Bottom of the lowest band, from local energies, in an orthorhombic lattice with space group Pbca

A particle in the infinite continuum has H = −∇² + V, where

V = 6 C₁ + 6 C₂ + 8 C₃
C₁ = cos x cos y cos z
C₂ = sin 2x sin y
C₃ = sin 2x cos y sin z

The coordinates are the phases bᵢ·r of the cell's reciprocal basis, so ∇² = ∂x² + 1.5∂y² + 2∂z², with energies in units of ħ²b₁²/2m. Reciprocal vectors G = (h, j, l) have integer entries, and |G|² = h² + 1.5j² + 2l². Bound the least energy E₀, which is measured from V's mean.

Bounds are rounded outwards (lower ones down, upper ones up). Percentages come from the printed numbers.

Term by term V ≥ −(6×1 + 6×1 + 8×1) = −20, and subdividing the cell proves V ≥ v = −11. To improve on E₀ ≥ −11, write H = (∇ + ∇S)†·(∇ + ∇S) + ε, with S real and periodic. Here ε = V + ∇²S − |∇S|² is the local energy of exp(−S). The first term is nonnegative and annihilates exp(−S), so min ε ≤ E₀ ≤ max ε (Barta).

Build S from C₁, C₂ and C₃. Each symmetrized wave C below has −∇²C = tC, so its coefficient in ∇Cᵢ·∇Cⱼ is that in CᵢCⱼ times (tᵢ + tⱼ − t)/2.

wave | t | size at most
C₁ | 4.5 | 1
C₂ | 5.5 | 1
C₃ | 7.5 | 1
C₄ = cos 2x | 4 | 1
C₅ = cos 2y | 6 | 1
C₆ = sin 2y sin z | 8 | 1
C₇ = cos 2z | 8 | 1
C₈ = sin x sin 2y cos z | 9 | 1
C₉ = sin x sin 2z | 9 | 1
C₁₀ = cos 2x cos 2y | 10 | 1
C₁₁ = cos 2x cos 2z | 12 | 1
C₁₂ = cos 2y cos 2z | 14 | 1
C₁₃ = sin x cos 2y sin 2z | 15 | 1
C₁₄ = cos 4x | 16 | 1
C₁₅ = sin 3x sin 2y cos z | 17 | 1
C₁₆ = sin 3x sin 2z | 17 | 1
C₁₇ = cos 2x cos 2y cos 2z | 18 | 1
C₁₈ = cos 4x cos 2y | 22 | 1
C₁₉ = sin 3x cos 2y sin 2z | 23 | 1
C₂₀ = cos 4x sin 2y sin z | 24 | 1
C₂₁ = cos 4x cos 2z | 24 | 1
C₂₂ = cos 4x cos 2y cos 2z | 30 | 1

C₁² = 1/8 + (1/8) C₄ + (1/8) C₅ + (1/8) C₇ + (1/8) C₁₀ + (1/8) C₁₁ + (1/8) C₁₂ + (1/8) C₁₇, so |∇C₁|² = 9/16 + (5/16) C₄ + (3/16) C₅ + (1/16) C₇ − (1/16) C₁₀ − (3/16) C₁₁ − (5/16) C₁₂ − (9/16) C₁₇
C₁C₂ = (1/4) C₈ + (1/4) C₁₅, so ∇C₁·∇C₂ = (1/8) C₈ − (7/8) C₁₅
C₁C₃ = (1/8) C₉ + (1/8) C₁₃ + (1/8) C₁₆ + (1/8) C₁₉, so ∇C₁·∇C₃ = (3/16) C₉ − (3/16) C₁₃ − (5/16) C₁₆ − (11/16) C₁₉
C₂² = 1/4 − (1/4) C₅ − (1/4) C₁₄ + (1/4) C₁₈, so |∇C₂|² = 11/8 − (5/8) C₅ + (5/8) C₁₄ − (11/8) C₁₈
C₂C₃ = (1/4) C₆ − (1/4) C₂₀, so ∇C₂·∇C₃ = (5/8) C₆ + (11/8) C₂₀
C₃² = 1/8 + (1/8) C₅ − (1/8) C₇ − (1/8) C₁₂ − (1/8) C₁₄ − (1/8) C₁₈ + (1/8) C₂₁ + (1/8) C₂₂, so |∇C₃|² = 15/16 + (9/16) C₅ − (7/16) C₇ − (1/16) C₁₂ + (1/16) C₁₄ + (7/16) C₁₈ − (9/16) C₂₁ − (15/16) C₂₂

For S = s₁C₁ + s₂C₂ + s₃C₃, ε has mean −0.5625 s₁² − 1.375 s₂² − 0.9375 s₃², and its terms include C₁ times 6 − 4.5 s₁, C₂ times 6 − 5.5 s₂ and C₃ times 8 − 7.5 s₃.

The coefficients 4/3, 12/11 and 16/15 would make ∇²S cancel V. Tuned for a term-by-term estimate, S = 0.4 C₁ + 0.41 C₂ + 0.72 C₃ gives
ε = −0.8071375 + 4.2 C₁ + 3.745 C₂ + 2.6 C₃ − 0.05 C₄ − 0.2165375 C₅ − 0.369 C₆ + 0.2168 C₇ − 0.041 C₈ − 0.108 C₉ + 0.01 C₁₀ + 0.03 C₁₁ + 0.0824 C₁₂ + 0.108 C₁₃ − 0.1374625 C₁₄ + 0.287 C₁₅ + 0.18 C₁₆ + 0.09 C₁₇ + 0.0043375 C₁₈ + 0.396 C₁₉ − 0.8118 C₂₀ + 0.2916 C₂₁ + 0.486 C₂₂.
The waves add up to at most 14.461 in size, so E₀ ≥ −15.27, which is no better than v.

Tuned for the true minimum, S = 0.68 C₁ + 0.47 C₂ + 0.73 C₃ gives
ε = −1.06343125 + 2.94 C₁ + 3.415 C₂ + 2.525 C₃ − 0.1445 C₄ − 0.24839375 C₅ − 0.428875 C₆ + 0.20424375 C₇ − 0.0799 C₈ − 0.18615 C₉ + 0.0289 C₁₀ + 0.0867 C₁₁ + 0.17780625 C₁₂ + 0.18615 C₁₃ − 0.17136875 C₁₄ + 0.5593 C₁₅ + 0.31025 C₁₆ + 0.2601 C₁₇ + 0.07059375 C₁₈ + 0.68255 C₁₉ − 0.943525 C₂₀ + 0.29975625 C₂₁ + 0.49959375 C₂₂.
Subdivision proves −5.06 ≤ ε ≤ 4.7 everywhere.

Since min ε is concave in S, it can be maximized numerically, and then proved by subdivision. The listed waves join S in order of their terms' sizes in the last ε above. The shortfall is measured from the upper end of −3.078 ≤ E₀ ≤ −3.077, which Ritz's method and a Schur complement give in 476 fully symmetric functions (the ground state is positive, so it has that symmetry).

waves in S | rounded coefficients of C₁, C₂, C₃ | E₀ ≥ | relative shortfall | time
C₁, C₂ and C₃ | 0.68, 0.47, 0.74 | −5.06 | 64% | 0.4 s
+ C₁₉, C₂₀ | 0.74, 0.76, 0.79 | −4.54 | 48% | 1.5 s
+ C₆, C₁₅, C₂₂ | 0.78, 0.70, 0.85 | −4.04 | 31% | 4.6 s
+ C₅, C₇, C₁₆, C₁₇, C₂₁ | 0.85, 0.70, 0.88 | −3.88 | 26% | 0.6 s
+ C₄, C₈, C₉, C₁₀, C₁₁, C₁₂, C₁₃, C₁₄, C₁₈ | 0.90, 0.77, 0.86 | −3.61 | 17% | 0.8 s
+ 22 more from the previous row's ε | 0.99, 0.85, 0.92 | −3.35 | 8.9% | 2.6 s

The dual of the first row minimizes the energy over densities subject only to the uncertainty relation ⟨−∇²⟩ ≥ (81/16) ⟨C₁⟩²/⟨9/16 + (5/16) C₄ + (3/16) C₅ + (1/16) C₇ − (1/16) C₁₀ − (3/16) C₁₁ − (5/16) C₁₂ − (9/16) C₁₇⟩ and those for other mixtures of C₁, C₂ and C₃. These means are uncertified:

mean of | relaxed density | ground state
C₁ | −0.23 | −0.23
C₂ | −0.39 | −0.34
C₃ | −0.42 | −0.24
−∇² | 2.0 | 2.2

Second-order perturbation theory gives −6²×(1/8)/4.5 − 6²×(1/4)/5.5 − 8²×(1/8)/7.5 ≈ −3.703, which is provably too low, by about 20% of |E₀|.